Raising a lower bound with cutting planes, one fixed square at a time: one Si–H σ bond and one lone pair of the molecule C1=NC[SiH2]N1 with its Si–H10 bond stretched to 3.20 Å

The molecule C₂H₆N₂Si (SMILES C1=NC[SiH2]N1, with its heavy atoms numbered from the left), with its Si–H10 bond stretched from 1.46 to 3.20 Å. We keep 4 electrons in 3 localized RHF/6-31G orbitals, and freeze the other 42. Filled in the mean field: 1 = p(N5), 2 = σ(Si–H10). Empty: 3 = σ*(Si–H10).

Let a_p and b_p remove an up and a down electron from orbital p, and E_pq = a_p†a_q + b_p†b_q. Then H = Σ h_pq E_pq + ½ Σ (pq|rs) (E_pq E_rs − δ_qr E_ps) is defined by these rounded integrals, with h_pq = h_qp and (pq|rs) = (qp|rs) = (rs|pq). Any others are set to zero. That can drop small repulsion integrals, apart from their mean field, which we add to h. With that and the rounding, this H is only a model of the active space. Energies are in millihartree.
h11 = −1393, h22 = −1003, h33 = −933, h12 = 36, h13 = −48, h23 = −27
(11|11) = 576, (11|22) = 167, (11|33) = 236, (22|22) = 370, (22|33) = 333, (33|33) = 343
(12|12) = 4, (13|13) = 28, (23|23) = 127
(11|12) = −9, (11|13) = 84, (11|23) = 48, (22|12) = 10, (22|13) = −29, (22|23) = −68, (33|13) = −18, (33|23) = −16
(12|23) = −22, (13|23) = 7

E₀ is the lowest energy of this finite-basis H for 4 electrons with total spin 0. ⟨H⟩ is linear in the moments γ_pq = ⟨E_pq⟩ and Γ(pq|rs) = ⟨E_pq E_rs⟩ − δ_qr γ_ps, the spin-free one- and two-electron reduced density matrices (RDMs). As H is real, we can take the state to be real, with γ_pq = γ_qp and Γ(pq|rs) = Γ(rs|pq) = Γ(qp|sr). Minimizing ⟨H⟩ over all values of the moments that meet a chosen set of necessary conditions is a semidefinite program, and gives a lower bound (the variational 2-RDM method, or bootstrap).

Our operators are the excitations E_pq, the triplet excitations M_pq = √6 b_p†a_q, the singlet pairs S_pq = b_q a_p + b_p a_q, the triplet pairs T_pq = √6 a_q a_p, the hole pairs S† and T†, and c_p = √2 a_p and c†. The square roots only clear fractions. Averaging a state over all directions of its spin leaves γ and Γ unchanged, so we always do so, for trial states too. Then γ and Γ determine the averages of our operators' products. Normal ordering gives
⟨E_pq†E_rs⟩ = δ_pr γ_qs + Γ(qp|rs)
⟨M_pq†M_rs⟩ = 3δ_pr γ_qs − Γ(qp|rs) − 2Γ(qs|rp)
⟨S_pq†S_rs⟩ = Γ(pr|qs) + Γ(ps|qr)
For holes, add 2δ_pq w_rs + 2δ_rs w_pq − δ_ps w_rq − δ_rq w_ps to each Γ(pq|rs), where w = δ − γ.

The N-representability conditions that we impose are:
- Sum rules, two for the number of electrons and one for the total spin: R = Σ γ_pp − 4, R_pq = Σ_r Γ(pq|rr) − 3γ_pq and V_pq = Σ_r Γ(pr|rq) are zero.
- Box bounds: 0 ≤ γ_pp ≤ 2, 0 ≤ Γ(pp|qq) ≤ 4, and any other γ is within ±1 and Γ within ±2.
- ⟨A†A⟩ ≥ 0 for each single operator A above.
- The square O†O has ⟨O†O⟩ ≥ 0 for every real combination O of the operators in a chosen basis, so that their moment matrix ⟨A†B⟩ is positive semidefinite. It has a block for each type of operator, and the constant 1 counts as type E. Complete blocks give the P (S, T), Q (S†, T†) and G (E, M) conditions. With only two holes, Q alone would already be exact.

This H is small enough to diagonalize, so we do that first. To make a trial state, we take the main kets of the exact lowest state, and optimize and round their amplitudes. This trial state, which we don't normalize, gives an upper bound. In its kets, pq creates the singlet pair a_p†b_q† + a_q†b_p†, and pp creates a_p†b_p†.
ψ = 50|11 22⟩ − 17|11 33⟩ + 3|11 23⟩ + 2|12 33⟩ − |22 33⟩
Its energy is U ≈ −3231.258, and its correlation energy, counted from its first ket, is 45. The orbitals hold 2.00, 1.79 and 0.22 electrons, each rounded separately. By the gap we mean U minus the lower bound, and by a gain or loss a rise or fall of the lower bound. We also solve with complete blocks beforehand, and use that bound and E₀ to judge our progress and decide when to stop.

We start with the operators that come nearest to annihilating ψ, those whose ⟨A†A⟩ in ψ is under 0.1 times its average over all states with this number and spin:
Block E: E12, E13
Block M: M11, M12, M13, M22, M33
Block S: S23
Block S†: all but S22† and S33†
Block T: T23
Block c†: c1†
The bound is then −3870.

Instead of enlarging the basis, we now add cutting planes: single conditions ⟨O†O⟩ ≥ 0, in which O has up to 4 terms with fixed coefficients. The most violated cut on a few operators is the lowest eigenvector of their moment matrix at the minimizer. We also try 1 − θ times that matrix plus θ times the trial state's, which favours an O that nearly annihilates ψ. The eigenvectors are scaled and rounded to integers.

If the square averages to −v at the minimizer and to s in ψ, then moving the minimizer a fraction v/(v + s) of the way to ψ satisfies the cut. So its gain has the ceiling gap × v/(v + s). At each step we search all the operators, in the basis or not, for small sets that give a violated cut, and shortlist up to ten by cheap estimates that use ψ. We make their cuts for θ = 0, 0.5, 0.8 and 0.95, and discard any that the minimizer satisfies. We try the rest by solving again, and keep the best. Those that we show or work through are picked afterwards: the winner, and a random sample that favours cuts from the same set. Choices are made before rounding, and ties or very near ties are broken arbitrarily. Gains, losses and computed bounds follow from the rounded gaps, so a very small gain or loss shows as zero. Moments, matrix entries, weights and other diagnostics are each rounded from unrounded values, so they can disagree in the last digits, or show as zero when small. Numbers are computed in floating point unless they are called proved. Proved bounds are rounded outwards, and the windows between them come from the printed numbers, as do percentages. By the minimizer we mean the optimal moments, taken near their analytic centre if they aren't unique.

Steps 1 to 7, showing only what we keep:
step | gap | θ | O | ⟨O†O⟩ | in ψ | ceiling | gain
1 | 639 | 0.95 | 3 E23 + E32 + E33 | −28 | 0.4 | 630 | 316
2 | 323 | 0.95 | 8 S33 + 3 S22 + S11 + S12 | −306 | 3.5 | 319 | 118
3 | 205.4 | 0 | M21 + M22 + M32 | −24 | 5.2 | 169 | 87.4
4 | 118.0 | 0 | S12 + S13 − S22 − S33 | −20 | 4.0 | 98 | 30.7
5 | 87.3 | 0.5 | 3 S11† − 2 S22† + S33† | −68 | 9.3 | 77 | 12.8
6 | 74.5 | 0.95 | 11 S11† + S33† | −84 | 2.2 | 73 | 5.7
7 | 68.8 | 0.95 | 2 M12 − 2 M13 + M23 | −26 | 0.4 | 68 | 24.8

The dual solution is a certificate: it writes ⟨H⟩ as the bound plus nonnegative terms, such as weighted squares. A term's slack is its value in ψ, so the slacks add up to the gap and show where the bound, or ψ, falls short. In a tight certificate, an operator's square can therefore have a large weight only if the operator nearly annihilates ψ. A certificate's split into squares isn't unique, so squares that we quote in different places can come from different splits.

Step 8. The gap is 44.0. We try 22 cuts, and show 6.
Slack in each block or other part of the certificate, leaving out any that rounds to zero: box bounds 9.3, single operators 0.5, cuts 33.7, M 0.1, S 0.1, S† 0.3.
Terms with most slack, taking at most one from each block: the square of M21 + M22 + M32 with weight 3.6 has 19; the square of S12 + S13 − S22 − S33 with weight 1.6 has 6.
The minimizer has γ22 = 0.21 (1.79 in ψ). For A = M22 and B = M32,
⟨A†A⟩ = 3γ22 − 3Γ(22|22) = 0
⟨A†B⟩ = −3Γ(22|23) = −1.65, ⟨B†B⟩ = 3γ22 − 2Γ(22|33) − Γ(23|32) = 0.62
In ψ, these entries are 0.0277; −0.32, 5.33.
θ | O | ⟨O†O⟩ | in ψ | ceiling | gain
0 | A + B | −2.7 | 4.7 | 16.1 | 9.6
0.5 | 3A + B | −9.3 | 3.7 | 31 | 11.2
0.8 | 6A + B | −19 | 2.5 | 39 | 11.5
0.95 | 11A + B | −36 | 1.6 | 42 | 8.4
0.8 | 6 M33 − M32 | −19 | 2.2 | 39 | 11.5
0.5 | 3 S23 − S22 | −6.2 | 2.4 | 32 | 11.2
We keep the square of 6 M22 + M32.

Step 9. The gap is 32.5. We try 18 cuts, and show 7.
Terms with most slack: 7.3(2 + Γ(23|23)) has 10; the square of S12 + S13 − S22 − S33 with weight 1.5 has 6; 2.7(2 + Γ(13|23)) has 5.
The minimizer has Γ(23|23) = −2 (−0.60 in ψ; coefficient 127 in ⟨H⟩, counting every term with this moment) and γ22 = 0.20 (1.79 in ψ). For A = M32 and B = M23,
⟨A†A⟩ = 3γ22 − 2Γ(22|33) − Γ(23|32) = 0.60
⟨A†B⟩ = −3Γ(23|23) = 6, ⟨B†B⟩ = 3γ33 − 2Γ(22|33) − Γ(23|32) = 5.40
In ψ, these entries are 5.33; 1.81, 0.62.
θ | O | ⟨O†O⟩ | in ψ | ceiling | gain
0 | 3A − 2B | −45 | 29 | 19.8 | 8.9
0.5 | B − A | −6.0 | 2.3 | 23.5 | 10.8
0.8 | 3B − 2A | −21 | 5.2 | 26.0 | 11.8
0 | 3 E32 + 2 E23 | −15 | 10 | 19.5 | 8.9
0.8 | 3 S33 + 2 S22 | −14 | 3.5 | 26.0 | 11.8
0 | 2 S11† − S22† | −6.6 | 0.32 | 31 | 2.2
0.8 | 3 S22† + 2 S33† | −14 | 3.4 | 26.1 | 11.8
We keep the square of 3 M23 − 2 M32. To see why M23 and M32 go together, note that M23|11 33⟩ = −M32|11 22⟩. These kets have amplitudes −17 and 50 in ψ, so they cancel in M23 − 0.34 M32. Its square averages to 0.0085 in ψ, against 0.62 for M23 alone.

Step 10. The gap is 20.72. We try 13 cuts, and show 5.
Terms with most slack: the square of E23 + 0.33 E32 + 0.33 E33 with weight 95 has 5; the square of M23 − 0.67 M32 with weight 5.9 has 3.4.
The minimizer has Γ(12|33) = 2 (−0.05 in ψ; coefficient 0 in ⟨H⟩) and Γ(12|32) = 1.27 (0.00 in ψ; coefficient −44 in ⟨H⟩). For A = E12, B = E23 and C = E33,
⟨A†A⟩ = γ22 + Γ(12|21) = 0
⟨A†B⟩ = Γ(12|32) = 1.27, ⟨B†B⟩ = γ33 + Γ(23|32) = 1.07
⟨A†C⟩ = Γ(12|33) = 2, ⟨B†C⟩ = Γ(23|33) = −0.62, ⟨C†C⟩ = γ33 + Γ(33|33) = 2.14
In ψ, these entries are 0.006; 0, 0.22; −0.05, −0.04, 0.43.
θ | O | ⟨O†O⟩ | in ψ | ceiling | gain
0 | 2A − B − C | −11 | 0.8 | 19.3 | 5.24
0.95 | 5A − B − C | −31 | 1.2 | 19.9 | 5.82
0 | 2 M13 + M23 | −8.8 | 1.0 | 18.6 | 4.10
0.95 | 3 M13 + 2 M23 − M32 | −70 | 0.3 | 20.6 | 5.78
0.5 | 2 c1† + c2† | −2.9 | 0.33 | 18.6 | 4.10
We keep the square of 5 E12 − E23 − E33. Since E12 puts an electron into the nearly full p(N5), it nearly annihilates ψ, and its square averages to only 0.0064 there.

Step 11. The gap is 14.90. We try 19 cuts, and show 5.
Slack by part: box bounds 1.0, single operators 0.2, cuts 13.4, M 0.1, S† 0.2.
The minimizer has Γ(13|23) = −2 (−0.07 in ψ; coefficient 14 in ⟨H⟩). For A = S12, B = S33 and C = S22,
⟨A†A⟩ = Γ(11|22) + Γ(12|21) = 0.87
⟨A†B⟩ = 2Γ(13|23) = −4, ⟨B†B⟩ = 2Γ(33|33) = 2.25
⟨A†C⟩ = 2Γ(12|22) = 0, ⟨B†C⟩ = 2Γ(23|23) = −2.27, ⟨C†C⟩ = 2Γ(22|22) = 1.75
In ψ, these entries are 1.79; −0.142, 0.423; 0.00, −1.207, 3.55.
θ | O | ⟨O†O⟩ | in ψ | ceiling | gain
0 | 2A + 2B + C | −27 | 6.4 | 12.0 | 0.83
0.8 | 2B + A + C | −13 | 1.6 | 13.3 | 0.94
0.95 | 11B + 4C + 2A | −72 | 2.7 | 14.4 | 1.16
0.8 | 3 M22 + M23 | −8.5 | 0.22 | 14.5 | 1.00
0.5 | 2 S23 + S33 | −3.0 | 0.20 | 14.0 | 0.94
We keep the square of 11 S33 + 4 S22 + 2 S12. Note that S33|11 33⟩ = S22|11 22⟩. These kets have amplitudes −17 and 50 in ψ, so they cancel in S33 + 0.34 S22. Its square averages to 0.013 in ψ, against 0.42 for S33 alone.

Step 12. The gap is 13.74. We try 23 cuts, and show 8.
The minimizer has γ33 = 0.16 (0.22 in ψ) and γ23 = 0.20 (0.07 in ψ; coefficient −54 in ⟨H⟩). For A = M33 and B = M32,
⟨A†A⟩ = 3γ33 − 3Γ(33|33) = 0
⟨A†B⟩ = 3γ23 − 3Γ(23|33) = 0.46, ⟨B†B⟩ = 3γ22 − 2Γ(22|33) − Γ(23|32) = 5.53
In ψ, these entries are 0.01918; 0.3196, 5.327.
θ | O | ⟨O†O⟩ | in ψ | ceiling | gain
0 | 10A − B | −3.7 | 0.85 | 11.2 | 1.18
0.5 | 12A − B | −5.5 | 0.42 | 12.8 | 1.08
0.8 | 14A − B | −7.4 | 0.14 | 13.5 | 0.92
0.95 | 16A − B | −9.2 | 0.01 | 13.7 | 0.80
0.8 | 13 M22 + M32 | −6.4 | 1.7 | 10.9 | 0.76
0.8 | 14 S23 − S22 | −4.9 | 0.79 | 11.8 | 0.84
0.8 | 34 S11† + S33† | −7.7 | 0.36 | 13.1 | 0.89
0.5 | 12 S23† + S33† | −3.7 | 0.28 | 12.8 | 1.08
We keep the square of 10 M33 − M32. Note that M33|11 23⟩ = M32|11 22⟩. These kets have amplitudes 3 and 50 in ψ, so they cancel in M33 − 0.06 M32. Its square averages to 0 in ψ, against 0.019 for M33 alone.

Step 13. The gap is 12.56. We try 11 cuts, and show 5.
The minimizer has γ22 = 1.84 (1.79 in ψ) and Γ(23|23) = −0.73 (−0.60 in ψ; coefficient 127 in ⟨H⟩). For A = S22† and B = S33†,
⟨A†A⟩ = 4 − 4γ22 + 2Γ(22|22) = 0.31
⟨A†B⟩ = 2Γ(23|23) = −1.46, ⟨B†B⟩ = 4 − 4γ33 + 2Γ(33|33) = 3.69
In ψ, these entries are 0.411; −1.207, 3.55.
θ | O | ⟨O†O⟩ | in ψ | ceiling | gain
0 | 3A + B | −2.3 | <0.01 | 12.6 | 0.20
0.8 | 3 E23 + E32 | −1.1 | 0.15 | 11.1 | 0.20
0 | M12 + M21 | −2.0 | 0.56 | 9.8 | 0.13
0 | 3 M23 − M32 | −3.4 | 0.08 | 12.3 | 0.20
0.95 | 40 S11† + S33† | −10 | 0.1 | 12.4 | 1.01
We keep the square of 40 S11† + S33†. Note that S11†|22 33⟩ = S33†|11 22⟩. These kets have amplitudes −1 and 50 in ψ, so they cancel in S11† + 0.02 S33†. Its square averages to 0 in ψ, against 0.0014 for S11† alone.

Step 14. The gap is 11.55. We try 10 cuts, and show 5.
Terms with most slack: the square of E23 + 0.33 E32 + 0.33 E33 with weight 95 has 4.6; the square of M23 − 0.67 M32 with weight 6.1 has 3.5.
The minimizer has γ22 = 1.93 (1.79 in ψ). For A = S22† and B = S33†,
⟨A†A⟩ = 4 − 4γ22 + 2Γ(22|22) = 0.136
⟨A†B⟩ = 2Γ(23|23) = −1.39, ⟨B†B⟩ = 4 − 4γ33 + 2Γ(33|33) = 3.86
In ψ, these entries are 0.411; −1.207, 3.55.
θ | O | ⟨O†O⟩ | in ψ | ceiling | gain
0 | 3A + B | −3.3 | <0.01 | 11.6 | 0.12
0.8 | 3 E23 − 2 E13 + E32 | −3.2 | 0.15 | 11.0 | 0.11
0 | 3 E23 + E32 | −1.6 | 0.15 | 10.6 | 0.12
0.8 | 3 M23 − M32 | −4.9 | 0.08 | 11.4 | 0.12
0.95 | 3 S33 + S22 | −3.3 | 0.12 | 11.1 | 0.12
We keep the square of 3 S22† + S33†. Note that S22†|11 33⟩ = S33†|11 22⟩. These kets have amplitudes −17 and 50 in ψ, so they cancel in S22† + 0.34 S33†. Its square averages to 0 in ψ, against 0.41 for S22† alone.

Step 15. The gap is 11.43. We try 22 cuts, and show 7.
The minimizer has γ22 = 1.64 (1.79 in ψ) and Γ(12|32) = 0.10 (0.00 in ψ; coefficient −44 in ⟨H⟩). For A = M12 and B = M23,
⟨A†A⟩ = 3γ22 − 2Γ(11|22) − Γ(12|21) = 0.01473
⟨A†B⟩ = −3Γ(12|32) = −0.30383, ⟨B†B⟩ = 3γ33 − 2Γ(22|33) − Γ(23|32) = 1.092
In ψ, these entries are 0.00213; 0, 0.624.
θ | O | ⟨O†O⟩ | in ψ | ceiling | gain
0 | 4A + B | −1.1 | 0.66 | 7.1 | 0.24
0.5 | 5A + B | −1.6 | 0.68 | 8.0 | 0.28
0.8 | 9A + B | −3.2 | 0.80 | 9.1 | 0.31
0.95 | 26A + B | −4.7 | 2.1 | 7.9 | 0.13
0 | 4 E23 + 2 E32 + E33 | −1.1 | 1.3 | 5.2 | 1.67
0 | 2 M12 + 2 M23 − M32 | −2.9 | 0.59 | 9.5 | 0.00
0.8 | 35 S11† + S33† | −0.89 | 0.32 | 8.4 | 0.00
We keep the square of 4 E23 + 2 E32 + E33.

Step 16. The gap is 9.76. We try 20 cuts, and show 7.
Slack by part: cuts 9.6, S† 0.2.
The minimizer has Γ(23|33) = −0.17 (−0.04 in ψ; coefficient −32 in ⟨H⟩) and Γ(33|33) = 0.29 (0.21 in ψ). For A = M23, B = M33 and C = M32,
⟨A†A⟩ = 3γ33 − 2Γ(22|33) − Γ(23|32) = 0.86
⟨A†B⟩ = −3Γ(23|33) = 0.515, ⟨B†B⟩ = 3γ33 − 3Γ(33|33) = 0.09
⟨A†C⟩ = −3Γ(23|23) = 2.10, ⟨B†C⟩ = 3γ23 − 3Γ(23|33) = 0.71, ⟨C†C⟩ = 3γ22 − 2Γ(22|33) − Γ(23|32) = 4.95
In ψ, these entries are 0.6243; 0.1087, 0.0192; 1.811, 0.3196, 5.327.
θ | O | ⟨O†O⟩ | in ψ | ceiling | gain
0 | 3A − 3B − C | −4.1 | 0.21 | 9.3 | 4.74
0.5 | 4A − 4B − C | −7.5 | 0.21 | 9.5 | 3.32
0.95 | 5B − 4A + C | −9.3 | 0.16 | 9.6 | 3.67
0.8 | 3 M22 + M23 | −1.3 | 0.22 | 8.3 | 2.60
0.8 | 2 M22 − 2 M33 + M23 | −1.8 | 0.10 | 9.2 | 3.60
0.95 | 5 S23 + S33 | −1.2 | 0.11 | 8.9 | 3.88
0.95 | 8 S11† + 8 S22† + 3 S33† | −43 | 0.1 | 9.7 | 0.19
We keep the square of 3 M23 − 3 M33 − M32.

Step 17. The gap is 5.02. We try 24 cuts, and show 8.
Slack by part: cuts 3.9, M 0.2, S† 0.9.
Terms with most slack: the square of M12 − M13 + 0.5 M23 with weight 14 has 1.3; the square of S33 + 0.38 S22 + 0.12 S11 + 0.12 S12 with weight 21 has 1.2.
The minimizer has Γ(13|13) = −0.10 (−0.04 in ψ; coefficient 28 in ⟨H⟩). For A = S11† and B = S33†,
⟨A†A⟩ = 4 − 4γ11 + 2Γ(11|11) = 0.00747
⟨A†B⟩ = 2Γ(13|13) = −0.1906, ⟨B†B⟩ = 4 − 4γ33 + 2Γ(33|33) = 3.29
In ψ, these entries are 0.00142; −0.071, 3.55.
θ | O | ⟨O†O⟩ | in ψ | ceiling | gain
0 | 16A + B | −0.90 | 1.6 | 1.81 | 0.04
0.5 | 23A + B | −1.5 | 1.0 | 3.0 | 0.07
0.8 | 35A + B | −0.90 | 0.32 | 3.7 | 0.09
0 | 3 M12 + M23 | −0.61 | 0.64 | 2.45 | 0.18
0 | 2 M12 + 2 M23 − M32 | −2.8 | 0.59 | 4.1 | 0.00
0.5 | 5 S22† + 4 S12† + 2 S33† | −3.8 | 0.07 | 4.9 | 0.25
0 | 3 S13† − S22† | −0.48 | 0.41 | 2.71 | 0.21
0.95 | 16 S23† + S33† | −3.4 | 0.01 | 5.0 | 1.12
We keep the square of 16 S23† + S33†.

With 17 cuts, the bound is −3235.16 and the gap is 3.90. We stop here to keep the program small. These are the cuts' weights in the final certificate, and what each is now worth:
step | gain when added | weight now | loss if removed now
1 | 316 | 0 | 0.00
2 | 118 | 0.33 | 8.15
3 | 87.4 | 0 | 0.00
4 | 30.7 | 0 | 0.00
5 | 12.8 | 0 | 0.00
6 | 5.7 | 0 | 0.00
7 | 24.8 | 3.5 | 46.7
8 | 11.5 | 0 | 0.00
9 | 11.8 | 0.037 | 0.03
10 | 5.82 | 0.18 | 5.12
11 | 1.16 | 0.038 | 0.80
12 | 1.18 | 0.015 | 0.02
13 | 1.01 | 0.11 | 0.93
14 | 0.12 | 4.3 | 7.60
15 | 1.67 | 0 | 0.00
16 | 4.74 | 2.0 | 5.86
17 | 1.12 | 0.50 | 1.12
Putting the cuts' terms into the basis instead (13 more operators), so that the solver can choose the coefficients, leaves a gap of 0.156.

Completing every block, which gives all of P, Q and G, would leave a gap of 0.156. Adding the T1 and T2 conditions as well, ⟨O†O + OO†⟩ ≥ 0 for every cubic O, would leave 0.156.

For a proof in whole numbers, we take the conditions that we chose, and leave out operators or split blocks wherever that loses little. We then search for whole numbers near their sum-of-squares certificate for 400⟨H⟩, by lattice reduction and simulated annealing, having found nothing good enough for 2⟨H⟩, 4⟨H⟩, 10⟨H⟩, 20⟨H⟩, 40⟨H⟩ or 100⟨H⟩. Each Gram matrix Z below is given by its lower triangle. It is positive semidefinite, since in Gaussian elimination every pivot is positive, and so Σ Z_AB ⟨A†B⟩ ≥ 0.

S13†: 53728
S12†: 14760 47971
S11†: 20400 −3412 15133
S23†: −4121 −6600 0 1356
Pivots: 53728, 43916, 5536, 324

Single squares, with |O|² = O†O: 71|5 E12 − E23 − E33|² + 1407|2 M12 − 2 M13 + M23|² + 15|3 M23 − 2 M32|² + 10|10 M33 − M32|² + 783|3 M23 − 3 M33 − M32|² + 134|8 S33 + 3 S22 + S11 + S12|² + 15|11 S33 + 4 S22 + 2 S12|² + 43|40 S11† + S33†|² + 198|16 S23† + S33†|² + 1722|3 S22† + S33†|²
Sum rules: −143546 R − 9064 R11 − 2304 R12 − 10000 R13 + 38955 R22 − 13624 R23 + 60992 R33 − 43870 V11 + 8216 V12 − 4400 V13 + 1157 V22 − 40776 V23 + 6970 V33
Subtract the averages of all these from 400⟨H⟩. For example, these coefficients of 400⟨H⟩ split as follows:
γ12: 28800 = 21890 (S†) + 6912 (sum rules) − 2 (remainder)
γ23: −21600 = −32946 (single squares) − 29520 (S†) + 40872 (sum rules) − 6 (remainder)
Γ(11|23): 38400 = 22512 (single squares) + 29520 (S†) − 13624 (sum rules) − 8 (remainder)
Γ(12|21): 1600 = −3659 (single squares) + 47971 (S†) − 42713 (sum rules) + 1 (remainder)
Γ(13|31): 11200 = −5628 (single squares) + 53728 (S†) − 36900 (sum rules)
Γ(22|23): −54400 = −54400 (sum rules)
Γ(23|23): 50800 = 50802 (single squares) − 2 (remainder)
The remainder is −1287246 − 3415γ11 − 2γ12 − 6γ23 + 12γ33 − 8Γ(11|23) − 8Γ(12|12) + Γ(12|21) − 6Γ(12|32) + 32Γ(13|13) − 8Γ(13|23) − 2Γ(13|32) + 93Γ(22|33) − 2Γ(23|23) − 2Γ(23|33), which by the box bounds is at least −1294222.
So E₀ ≥ −1294222/400. The computed bound was −3235.16, so this shorter proof gives up 0.40.

With the trial state, we have proved −3235.56 ≤ E₀ ≤ −3231.25, a window of 4.31, or 10% of ψ's correlation energy. Our earlier diagonalization gave E₀ ≈ −3231.41, so the lower bound is off by 4.15 and the upper by 0.16.